The Neumann gap of a polyomino of 22 squares

· A · · · · · ·
· B C D · E · ·
F G · H I J K L
· M N O · · P ·
Q R · S T · · ·
· U · V · · · ·

With ∂ψ/∂n = 0 on the boundary of these 22 unit squares, the continuum −∇² has λ₁ = 0. Bound λ₂. Does the Payne–Weinberger bound for convex regions survive?

Bounds are rounded outwards (lower ones down, upper ones up). Widths and ratios come from the printed bounds.

Let m be the mean of ψ on a square. Over adjacent pairs, Σ(m − m′)² ≤ ∫|∇ψ|², and the variance within the squares is at most ∫|∇ψ|²/π². Adding the variances between and within them gives 1/λ₂ ≤ 1/a + 1/π², where a is the gap of the squares' graph Laplacian.

Dropping GM leaves a tree. Join every pair of squares by its path. By Cauchy–Schwarz, 22/a is at most the largest total length of the paths through one link.

link | smaller side | sizes | each side's summed distances to it | total length
HO | MNOQRSTUV | 9, 13 | 19, 36 | 9×13 + 13×19 + 9×36 = 688
DH | ABCDFG | 6, 16 | 13, 45 | 6×16 + 16×13 + 6×45 = 574
HI | EIJKLP | 6, 16 | 11, 47 | 6×16 + 16×11 + 6×47 = 554
CD | ABCFG | 5, 17 | 8, 61 | 5×17 + 17×8 + 5×61 = 526
NO | MNQRU | 5, 17 | 9, 54 | 5×17 + 17×9 + 5×54 = 508
IJ | EJKLP | 5, 17 | 6, 63 | 5×17 + 17×6 + 5×63 = 502
BC | ABFG | 4, 18 | 4, 78 | 4×18 + 18×4 + 4×78 = 456
MN | MQRU | 4, 18 | 5, 71 | 4×18 + 18×5 + 4×71 = 446
MR | QRU | 3, 19 | 2, 89 | 3×19 + 19×2 + 3×89 = 362
JK | KLP | 3, 19 | 2, 81 | 3×19 + 19×2 + 3×81 = 338
OS | STV | 3, 19 | 2, 63 | 3×19 + 19×2 + 3×63 = 284
BG | FG | 2, 20 | 1, 97 | 2×20 + 20×1 + 2×97 = 254
FG | F | 1, 21 | 0, 117 | 21 + 117 = 138
QR | Q | 1, 21 | 0, 109 | 21 + 109 = 130
RU | U | 1, 21 | 0, 109 | 21 + 109 = 130
KL | L | 1, 21 | 0, 101 | 21 + 101 = 122
KP | P | 1, 21 | 0, 101 | 21 + 101 = 122
AB | A | 1, 21 | 0, 99 | 21 + 99 = 120
EJ | E | 1, 21 | 0, 85 | 21 + 85 = 106
ST | T | 1, 21 | 0, 83 | 21 + 83 = 104
SV | V | 1, 21 | 0, 83 | 21 + 83 = 104

So a ≥ 11/344 and λ₂ ≥ 0.0318. The full Laplacian has the diagonal (1, 3, 2, 2, 1, 1, 3, 3, 2, 3, 3, 1, 3, 2, 3, 1, 1, 3, 3, 1, 1, 1). With 0.0703 taken off it, the pivots are 0.930, 1.85, 1.39, 1.21, 0.930, 0.930, 0.981, 2.00, 1.43, 1.15, 2.06, 0.445, 1.82, 1.38, 1.04, −0.221, 0.930, 1.11, 2.52, 0.534, 0.024, 0.014. Only P's is negative, so a > 0.0703 and λ₂ ≥ 0.0698. From above, try a bilinear ψ with these corner values:

  ·  −7  −7   ·   ·   ·   ·   ·   ·
  ·  −7  −6  −3  −1  17  16   ·   ·
 −9  −8  −7  −2   2  13  18  23  24
 −9  −9  −8  −3   1  11  20  23  24
−12 −11  −9  −5  −4  −5  23  22   ·
−12 −12 −12  −5  −5  −5   ·   ·   ·
  · −13 −13  −6  −6   ·   ·   ·   ·

Summed from A to V, ∫|∇ψ|² = (4 + 12 + 100 + 82 + 66 + 4 + 12 + 102 + 676 + 310 + 106 + 6 + 28 + 136 + 120 + 28 + 4 + 34 + 4 + 4 + 6 + 6)/6 = 925/3, ∫ψ² = (1642 + 1770 + 778 + 76 + 9240 + 2758 + 2310 + 60 + 1978 + 8800 + 15928 + 19884 + 3094 + 1474 + 330 + 17434 + 4972 + 4372 + 814 + 814 + 5628 + 1092)/36 = 26312/9 and ∫ψ = −1/4. Without its mean, ψ gives λ₂ ≤ 0.106. On triangles of diameter h, Crouzeix–Raviart elements with Liu's correction, and conforming linear ones, give these lower and upper bounds:

h | edges | lower | upper | width/upper | time
1 | 154 | 0.080 | 0.107 | 25% | 10 ms
1/2 | 572 | 0.0866 | 0.0975 | 11% | 30 ms
1/4 | 2200 | 0.0895 | 0.0940 | 4.8% | 60 ms
1/8 | 8624 | 0.0908 | 0.0926 | 1.9% | 0.4 s (also bounding λ₃ to λ₆)

The farthest corners are 8 apart across and 3 in height. For a convex region, Payne and Weinberger would give λ₂ ≥ π²/73 = 0.135. Here that is false: it is 1.46 times the upper bound 0.0926, and the bilinear trial state already refutes it.